3-state Potts model on the triangular bilayer, with J₁, J₁′, J₃ and J₄

The infinite triangular bilayer consists of the integer points (x, y, z) with z = 0 or 1, with metric R² = x² + xy + y² + z². Each site has one of 3 colours s, and H = Σ J δ(sᵢ, sⱼ), counting each pair once, with couplings labelled by symmetry class.

class | R² | example | pairs per site
1 | 1 | (0,0,0) to (1,0,0), Δz = 0 | 3
1′ | 1 | (0,0,0) to (0,0,1), Δz = ±1 | 1/2
3 | 3 | (0,0,0) to (1,1,0) | 3
4 | 4 | (0,0,0) to (2,0,0), Δz = 0 | 3

Bound the ground-state energy per site, E₀, for (J₁, J₁′, J₃, J₄) = (10, 7, 4, 1), (−3, 2, 1, 1), (4, 1, 1, −1) and (4, −3, −1, −2).

With spatial averages P = ⟨δ(sᵢ, sⱼ)⟩, the energy per site is E = 3J₁P₁ + (1/2)J₁′P₁′ + 3J₃P₃ + 3J₄P₄. An inequality that holds in every state of a small cluster can be averaged over all the cluster's symmetry images. That makes it a linear constraint on these moments in any configuration, periodic or not. Below, a, b, c, … are the values on a cluster's sites, in order, and brackets give the classes of their pairs. Each step adds a constraint that the last optimum violates, and minimizes E again. The steps were picked from a wider search, with the final certificate known.

For (10, 7, 4, 1), E = 30P₁ + (7/2)P₁′ + 12P₃ + 3P₄. Term by term, E ≥ 0 at the moments (P₁, P₁′, P₃, P₄) = (0, 0, 0, 0).
On the rhombus a (0,0,0), b (1,0,0), c (0,1,0), d (1,1,0) [ab, ac, bc, bd, cd in class 1; ad in 3], unit weights give ⟨Σ N²⟩ = 4 + 10P₁ + 2P₃ ≥ 4+1+1, or L₁ = −1 + 5P₁ + P₃ ≥ 0. Here N is the total weight of the sites of one colour, and 3 integers with a given sum have the least Σ N² when as equal as possible. It was −1 at the last optimum; now linear programming gives E ≥ 6 at (1/5, 0, 0, 0).
On the centred triangle a (1,−1,0), b (−1,0,0), c (0,0,0), d (0,1,0) [ac, bc, cd in 1; ab, ad, bd in 3], unit weights give ⟨Σ N²⟩ = 4 + 6P₁ + 6P₃ ≥ 4+1+1, or L₂ = −1 + 3P₁ + 3P₃ ≥ 0. It was −2/5; now E ≥ 7 at (1/6, 0, 1/6, 0).
On a (0,0,0), b (1,0,0), c (2,0,0), d (0,2,0) [ab, bc in 1; bd in 3; ac, ad, cd in 4], unit weights give ⟨Σ N²⟩ = 4 + 4P₁ + 2P₃ + 6P₄ ≥ 4+1+1, or L₃ = −1 + 2P₁ + P₃ + 3P₄ ≥ 0. It was −1/2; now E ≥ 15/2 at (1/6, 0, 1/6, 1/6).
On a (1,−1,0), b (0,0,0), c (1,0,0), d (2,0,0), e (0,1,0) [ab, ac, bc, be, cd, ce in 1; ad, ae, de in 3; bd in 4], unit weights give ⟨Σ N²⟩ = 5 + 12P₁ + 6P₃ + 2P₄ ≥ 4+4+1, or L₄ = −2 + 6P₁ + 3P₃ + P₄ ≥ 0. It was −1/3; now E ≥ 17/2 at (1/6, 0, 1/6, 1/2).
On the centred hexagon a (1,0,0), b (2,0,0), c (0,1,0), d (1,1,0), e (2,1,0), f (0,2,0), g (1,2,0) [ab, ac, ad, bd, be, cd, cf, de, df, dg, eg, fg in 1; ae, af, bc, bg, cg, ef in 3; ag, bf, ce in 4], weights 1, 1, 1, 2, 1, 1, 1 give ⟨Σ N²⟩ = 10 + 36P₁ + 12P₃ + 6P₄ ≥ 9+9+4, or L₅ = −2 + 6P₁ + 2P₃ + P₄ ≥ 0. It was −1/6; now E ≥ 9 at (1/6, 0, 1/6, 2/3).
The certificate is E − 9 = (3/2)L₁ + (3/2)L₂ + 3L₅ + (7/2)P₁′, in which no term is negative. From above, a search of periodic cells suggests colour 1 where 5x − y + 4z ≡ 0, 1, 3, 10 mod 12; colour 2 for 6, 8, 9, 11; otherwise colour 3 (24-site cell). Per cell 12 of 72, 0 of 12, 12 of 72 and 48 of 72 pairs are alike, which matches the optimum, so E₀ = 9.
Relative to the ordering energy (a uniformly random configuration’s energy minus this one’s), 97/6 − 9 = 43/6, the gap went 126%, 42%, 28%, 21%, 7.0%, 0, and dropping one constraint reopens it to 7.0% (L₁), 8.4% (L₂) or 7.0% (L₅). For general couplings the multipliers are (3J₁ − 3J₃ − 12J₄)/4 on L₁, (5J₃ − J₁ − 4J₄)/4 on L₂, 3J₄ on L₅ and J₁′/2 on P₁′. Varying J₄ alone, the proof holds for 0 ≤ J₄ ≤ 3/2. Below 0 the structure is beaten by colour 1 at (0,0,0), (0,1,1); colour 2 at (1,0,0), (1,1,1); otherwise colour 3, with periods (2,0,0), (0,2,0) (8-site cell), with moments (1/6, 0, 1/6, 1).

For (−3, 2, 1, 1), E = −9P₁ + P₁′ + 3P₃ + 3P₄. With L₁ to L₅, E ≥ −9 at (1, 0, 0, 0).
On (0,0,0), (1,0,0), (2,0,0) [ab, bc in 1; ac in 4], weights 1, −1, 1 give ⟨Σ N²⟩ = 3 − 4P₁ + 2P₄ ≥ 1, or L₆ = 1 − 2P₁ + P₄ ≥ 0. It was −1; now E ≥ −6 at (1, 0, 0, 1).
On (0,0,0), (1,0,0), (1,1,0) [ab, bc in 1; ac in 3], weights 1, −1, 1 give ⟨Σ N²⟩ = 3 − 4P₁ + 2P₃ ≥ 1, or L₇ = 1 − 2P₁ + P₃ ≥ 0. It was −1; now E ≥ −9/2 at (1/2, 0, 0, 0).
On the sites of L₂, weights 1, 1, −1, 1 give ⟨Σ N²⟩ = 4 − 6P₁ + 6P₃ ≥ 1+1, or L₈ = 1 − 3P₁ + 3P₃ ≥ 0. It was −1/2; now E ≥ −4 at (2/3, 0, 1/3, 1/3).
The certificate is E + 4 = 3L₆ + L₈ + P₁′. Take colour 1 where y + 2z ≡ 0, 1 mod 4; otherwise colour 2 (8-site cell). Per cell 16 of 24, 0 of 4, 8 of 24 and 8 of 24 pairs are alike, which matches the optimum, so E₀ = −4.
Relative to the ordering energy, −2/3 + 4 = 10/3, the gap went 150%, 60%, 15%, 0, and dropping one constraint reopens it to 60% (L₆) or 15% (L₈). The simpler choice of colour 1 where z ≡ 1 mod 2; otherwise colour 2 (2-site cell) has moments (1, 0, 1, 1), so the certificate's nonzero term is L₈ = 1, and it lies 1 above the lower bound.

For (4, 1, 1, −1), E = 12P₁ + (1/2)P₁′ + 3P₃ − 3P₄. With L₁ to L₈, E ≥ −1/2 at (1/6, 0, 1/6, 1).
The certificate is E + 1/2 = (9/4)L₁ + (1/4)L₂ + (1/2)P₁′ + 3(1 − P₄). Take colour 1 at (0,0,0), (0,1,1); colour 2 at (1,0,0), (1,1,1); otherwise colour 3, with periods (2,0,0), (0,2,0) (8-site cell). Per cell 4 of 24, 0 of 4, 4 of 24 and 24 of 24 pairs are alike, which matches the optimum, so E₀ = −1/2.
Relative to the ordering energy, 25/6 + 1/2 = 14/3, dropping one constraint reopens the gap to 21% (L₁) or 2.1% (L₂). For general couplings the multipliers are (3J₁ − 3J₃)/4 on L₁, (5J₃ − J₁)/4 on L₂, J₁′/2 on P₁′ and −3J₄ on (1 − P₄). Varying J₁′ alone, the proof holds for J₁′ ≥ 0. Below 0 the structure is beaten by colour 1 at (0,0,0), (0,0,1); colour 2 at (1,0,0), (1,0,1); otherwise colour 3, with periods (2,0,0), (0,2,0) (8-site cell), with moments (1/6, 1, 1/6, 1).

For (4, −3, −1, −2), E = 12P₁ − (3/2)P₁′ − 3P₃ − 6P₄. With L₁ to L₈, E ≥ −21/2 at (0, 1, 1, 1).
On (0,0,0), (2,0,0), (0,1,0) [ac in 1; bc in 3; ab in 4], weights 1, −1, 1 give ⟨Σ N²⟩ = 3 + 2P₁ − 2P₃ − 2P₄ ≥ 1, or L₉ = 1 + P₁ − P₃ − P₄ ≥ 0. It was −1; now E ≥ −6 at (1/6, 1, 1/6, 1).
The certificate is E + 6 = (3/2)L₁ + (9/2)L₉ + (3/2)(1 − P₁′) + (3/2)(1 − P₄). Take colour 1 at (0,0,0), (0,0,1); colour 2 at (1,0,0), (1,0,1); otherwise colour 3, with periods (2,0,0), (0,2,0) (8-site cell). Per cell 4 of 24, 4 of 4, 4 of 24 and 24 of 24 pairs are alike, which matches the optimum, so E₀ = −6.
Relative to the ordering energy, 1/2 + 6 = 13/2, the gap went 69%, 0, and dropping one constraint reopens it to 2.6% (L₁) or 69% (L₉). As P₃ = 1/6 + (1/6)L₁ − (5/6)L₉ + (5/6)(1 − P₄), any configuration within ε of E₀ has 1/6 − (5/27)ε ≤ P₃ ≤ 1/6 + (5/9)ε.

The searches whose results were kept took 0.4 s.